Delsarte–Yudin and Cohn–Woo three-point bounds for 20 particles on the sphere S⁴ with the Riesz repulsion 1/√r

N = 20 classical particles lie on the unit sphere in ℝ⁵, and r is the chord between two. The energy E sums 1/√r over all 190 pairs, and E₀ is its minimum.

Bounds are rounded outwards (lower ones down, upper ones up). The percentages that pairs and triples leave or close come from the printed bounds, and shares of the slack are rounded so that they add up.

With t = x·y = 1 − r²/2, a pair has f(t) = 1/(2 − 2t)^(1/4). The zonal polynomials of S⁴ are P₁ = t, P₂ = (5t² − 1)/4, P₃ = (7t³ − 3t)/4, P₄ = (21t⁴ − 14t² + 1)/8, … By the addition theorem, each structure factor S_k = 1 + (1/10) Σ_pairs P_k(t) is a sum of squares. For h = Σ c_k P_k,
E = 200 c₀ − 10 h(1) + Σ_pairs (f − h) + 10 Σ_(k≥1) c_k S_k,
so E₀ ≥ 200 c₀ − 10 h(1) if h ≤ f and c₁, c₂, … ≥ 0.

Where should h touch f? The uniform moments are ⟨t^j⟩ = 0, 1/5, 0, 3/35, … If S₁ to S_m vanished, a particle's 19 partners would have Σ t^j = 20⟨t^j⟩ − 1 = −1, 3, −1, 5/7, … up to j = m. Rule m, the Gauss or Radau quadrature for these sums, puts w partners at each root t of a polynomial. As f's derivatives are nonnegative, its Hermite interpolant there is an h ≤ f. Each has c_k ≥ 0, and proves E₀ ≥ 10 Σ w f. The last column is the rule's own 1 + Σ w P_(m+1)(t), which no real configuration can make negative. All entries are calculated from the unrounded t and w.
m | polynomial | t (w) | f(t) | lower bound | S_(m+1)
1 | 19t + 1 | −1/19 (19) | 0.8302 | 157.73 | −3.7
2 | (t + 1)(9t − 1) | −1 (2.8), 1/9 (16.2) | 0.7071, 0.8660 | 160.09 | −3.1
3 | 7t² + 2t − 1 | −0.547 (7.38), 0.261 (11.62) | 0.7540, 0.9070 | 161.0421 | 0
The rule for m = 4 is the same. Rule 3 has S₅ = 2.7, S₆ = 1.7, S₇ = −0.24, S₈ = 0.83, S₉ = 1.3. Imposing S_k ≥ 0 up to k = 16 gives 161.0575.

For an explicit h of degree 3, round the nodes to −0.55, −0.55, 0.25, 0.25 (doubled where h is tangent). Calculated unrounded and shown to 6 decimals, f's divided differences are
order 0: 0.753632, 0.753632, 0.903602, 0.903602
order 1: 0.121554, 0.187462, 0.301201
order 2: 0.082385, 0.142173
order 3: 0.074735
h = 0.753632 + 0.121554(t + 0.55) + 0.082385(t + 0.55)² + 0.074735(t + 0.55)²(t − 0.25)
= 0.839757 + 0.214233t + 0.14591t² + 0.074735t³
= 0.868939 + 0.246262 P₁ + 0.116728 P₂ + 0.042706 P₃.
Here f − h = (t + 0.55)²(t − 0.25)² f⁽⁴⁾(ξ)/24 ≥ 0, h(1) = 1.274635 and E₀ ≥ 161.041.

Could real particles follow rule 3? Call its shells A, B. The polynomials ℓ_a = Σ ℓ_ak P_k that are 1 on shell a and 0 on the others are 0.3232 − 1.2374 P₁, 0.6768 + 1.2374 P₁. Sums of their products would be uniform averages, so a pair in shell c, at t, would carry 20 Σ ℓ_ak ℓ_bk P_k(t)/n_k − ℓ_a(1)δ_bc − ℓ_b(1)δ_ac triangles with the other sides a and b, where n_k = 1, 5 counts harmonics. The table uses the unrounded t and ℓ.
ab on c | Gram determinant | count
AA on A | −0.225 | 0.568
AB on A | 0.49 | 5.811
BB on A | 0.49 | 5.811
AA on B | 0.49 | 3.689
AB on B | 0.49 | 3.689
BB on B | 0.831 | 6.932
The count is positive, although a negative determinant forbids the triangle, for AA on A. About one particle, each of its B partners would see others at azimuthal cosines −0.66 (×3.689), 0.207 (×6.932), so (from the unrounded values) their structure factors on S³ would start 0, 0, 0, 0.83, 2.88, 0.66, −0.18, first negative at k = 7.

For three distinct particles x, y, z let u = x·y, v = x·z, p = y·z − uv and q = (1 − u²)(1 − v²). The zonal polynomials of the azimuths about x become Q₀ = 1, Q₁ = p, Q₂ = (4p² − q)/3, Q₃ = 2p³ − pq, Q₄ = (16p⁴ − 12p²q + q²)/5, Q₅ = (16p⁵ − 16p³q + 3pq²)/3, … Averaged over triples, M_k[i, j] = 18⟨u^i v^j Q_k⟩ + ⟨u^(i+j) (1 − u²)^k⟩ is positive semidefinite, by the same addition theorem, and the Gram determinant requires q ≥ p². A semidefinite program adds this up to total degree D, and interval arithmetic verifies its bound.
D | moments | nearest shells t (w) with w > 0.06, uncertified | lower bound | seconds
6 | 22 | −0.6 (4.5), −0.42 (3.2), 0.27 (11.3) | no gain | 0.3
8 | 40 | −0.6 (4.5), −0.42 (3.2), 0.27 (11.3) | no gain | 0.5
10 | 66 | −0.69 (1.4), −0.5 (6.1), 0.01 (0.7), 0.27 (10.9) | 161.0676 | 0.97
12 | 101 | −0.67 (1.5), −0.52 (5.4), −0.24 (0.9), 0.13 (0.8), 0.28 (10.5) | 161.0709 | 4.2
14 | 146 | …, −0.6 (3), −0.48 (3.8), −0.14 (0.7), 0.26 (8), 0.3 (3.1) | 161.0719 | 4.0
16 | 203 | …, −0.5 (4.4), −0.2 (0.9), 0.13 (0.4), 0.28 (10.6), 0.37 (0.1) | 161.0726 | 11

The best of 1000 numerical descents has, numerically, 2 kinds of site (10 + 10). Its pairs lie at t = −2/3 (×15), −0.561 (×20), −0.469 (×40), 1/6 (×30), 0.171 (×5), 0.268 (×20), 0.312 (×60), where f = 0.7401, 0.7523, 0.7639, 0.8801, 0.8814, 0.9091, 0.9235 (at the unrounded t). Its verified energy gives 161.0726 ≤ E₀ ≤ 161.1009. Random positions average 167.502, so the correlation energy (the amount that the upper bound saves) is 6.401. Pairs alone leave 0.68% of the correlation energy. Triples close 0% of that at D = 6, 0% at D = 8, 23.3% at D = 10, 30.9% at D = 12, 33.2% at D = 14 and 34.8% at D = 16, leaving 0.44%.

At D = 10 the gain over pairs (uncertified) falls to 6% without q ≥ p², 89% without M₀, 15% without M₁ and 7% without M₂. It stays above 95% without any one of M₃, M₄ and M₅. At D = 16, S₁ to S₇ are 0, 0, 0.0054, 0.14, 2.5, 1.6, 0.092 in the relaxed optimum (where 0 means under 10⁻⁴) and 0, 0.0016, 0.051, 0.11, 2.5, 1.6, 0.044 in the trial. On the trial, the certificate's slack comes from M₂ (37%), penalized triangles (33%), M₁ (11%), M₄ (7%) and smaller terms (12%). No pair's slack can exceed the gap, so interval bounds on it show that a ground state has every r ≥ 0.37.